A moment hierarchy for spins 1/2 on a Möbius ladder with 10 rungs

All 20 sites have spin s = 1/2. H = Σ J Sᵢ·Sⱼ over 30 bonds:
J = 1 on the path 1–2–…–20, 1–11, 1–20, 2–12, 3–13, 4–14, 5–15, 6–16, 7–17, 8–18, 9–19, 10–20
It has 1,048,576 states and 40 site symmetries. Enclose its ground-state energy E₀.

Bounds are rounded outwards (lower ones down, upper ones up), and μ is rounded up. Gaps and percentages come from the printed bounds.

Luttinger–Tisza. The matrix J has det(x − J) = (x + 1)³(x − 3)(x² − x − 1)²(x² − 3x + 1)²(x⁴ + 4x³ + x² − 6x + 1)². Its lowest eigenvalue is about −2.9021 (2-fold), so J + μ ⪰ 0 for μ = 2.903. Then H + ½Σ μSᵢ² is a sum of squares, and E₀ ≥ −½Σ μ s(s+1) = −½(20×2.903×0.75) ≥ −21.773. With s² instead, unentangled states have ⟨H⟩ ≥ −7.258.

Or split H into solvable pieces and their symmetry images, and add up the minima. S(A) sums the spins on the sites A:
  0.5 S₁·S(2,11,20) ≥ −0.5×(1/2)×(3/2 + 1) = −0.625 [20 images]
Pairs in several pieces get their full J: 2×0.5 = 1 on 1–2, 1–11 (and pairs equivalent by symmetry). So E₀ ≥ −20×0.625 = −12.5. Luttinger–Tisza's optimum would make 0.5 S₁·S(2,11,20) ≈ −1.09, below its minimum.

Singlets on 1–20, 2–12, 3–13, 4–14, 5–15, 6–16, 7–17, 8–18, 9–19, 10–11 give E₀ ≤ −10×0.75 = −7.5.

Matrix-product states of spin 0 keeping 10, 30 and 100 multiplets (1 s) certify E₀ ≤ −11.532, −11.543 and −11.543. From below, minimize ⟨H⟩ over moments that obey ⟨O†O⟩ ≥ 0 for O in a growing span of operators, and two commutator conditions that any ground state meets. Quadratics are Sᵢ·Sⱼ, Sᵢ×Sⱼ and the symmetric traceless tensors SᵢᵃSⱼᵇ. Gaps are relative to the best trial energy, −11.543:
  the identity and the 20 spins, which is Luttinger–Tisza with the best μ (10 moments, <0.1 s): E₀ ≥ −21.766, gap 89%
  + quadratics on the 30 bonds (60 moments, 0.1 s): E₀ ≥ −11.982, gap 3.8%
  + quadratics on 70 pairs within distance 2 (191 moments, 0.3 s): E₀ ≥ −11.876, gap 2.9%
  + quadratics on all 190 pairs (440 moments, 1 s): E₀ ≥ −11.655, gap 0.97%
  + ⟨[H, Sᵢ·Sⱼ×Sₖ]⟩ = 0 (440 moments, 1 s): E₀ ≥ −11.649, gap 0.92%
  + ⟨[O†, [H, O]]⟩ ≥ 0 (440 moments, 4 s): E₀ ≥ −11.613, gap 0.61%
  + Sᵢ(Sⱼ·Sₖ) and Sᵢ·Sⱼ×Sₖ on connected sites (968 moments, 6 s): E₀ ≥ −11.562, gap 0.16%
So −0.5781 ≤ E₀/20 ≤ −0.5771. Entanglement gains at least −7.258 + 11.543 = 4.285, and the enclosure's width, 0.019, is 0.44% of that.

The quadratics gain 10.111 in reaching −11.655. That bound falls to −11.781 (1% of the gain lost) without Sᵢ·Sⱼ, falls to −11.729 (under 1% of the gain lost) without Sᵢ×Sⱼ and falls to −11.666 (under 1% of the gain lost) without the tensors.

Uncertified mean ⟨Sᵢ·Sⱼ⟩ in the last relaxation (trial state in brackets), for 150 of the 190 pairs:
  distance 1: −0.349 (−0.346) on 20 pairs like 1–2, −0.459 (−0.462) on 10 pairs like 1–11
  distance 2: 0.137 (0.133) on 20 pairs like 1–3, 0.211 (0.210) on 20 pairs like 1–10
  distance 3: −0.082 (−0.076) on 20 pairs like 1–4, −0.139 (−0.135) on 20 pairs like 1–9
  distance 4: 0.036 (0.032) on 20 pairs like 1–5
  distance 5: −0.001 (−0.0003) on 20 pairs like 1–6
The pieces' gap of 8.3% arises as the trial state's unrounded correlations give 0.5 S₁·S(2,11,20) ≈ −0.58 against −0.625.

With ⟨H⟩ at most the trial energy, quadratics and commutators certify that in any ground state ⟨Sᵢ·Sⱼ⟩, averaged over the 20 pairs like 1–2, is in [−0.371, −0.338], below the unentangled limit −0.25. Likewise S(S+1) ≤ 0.6, so the total spin is 0.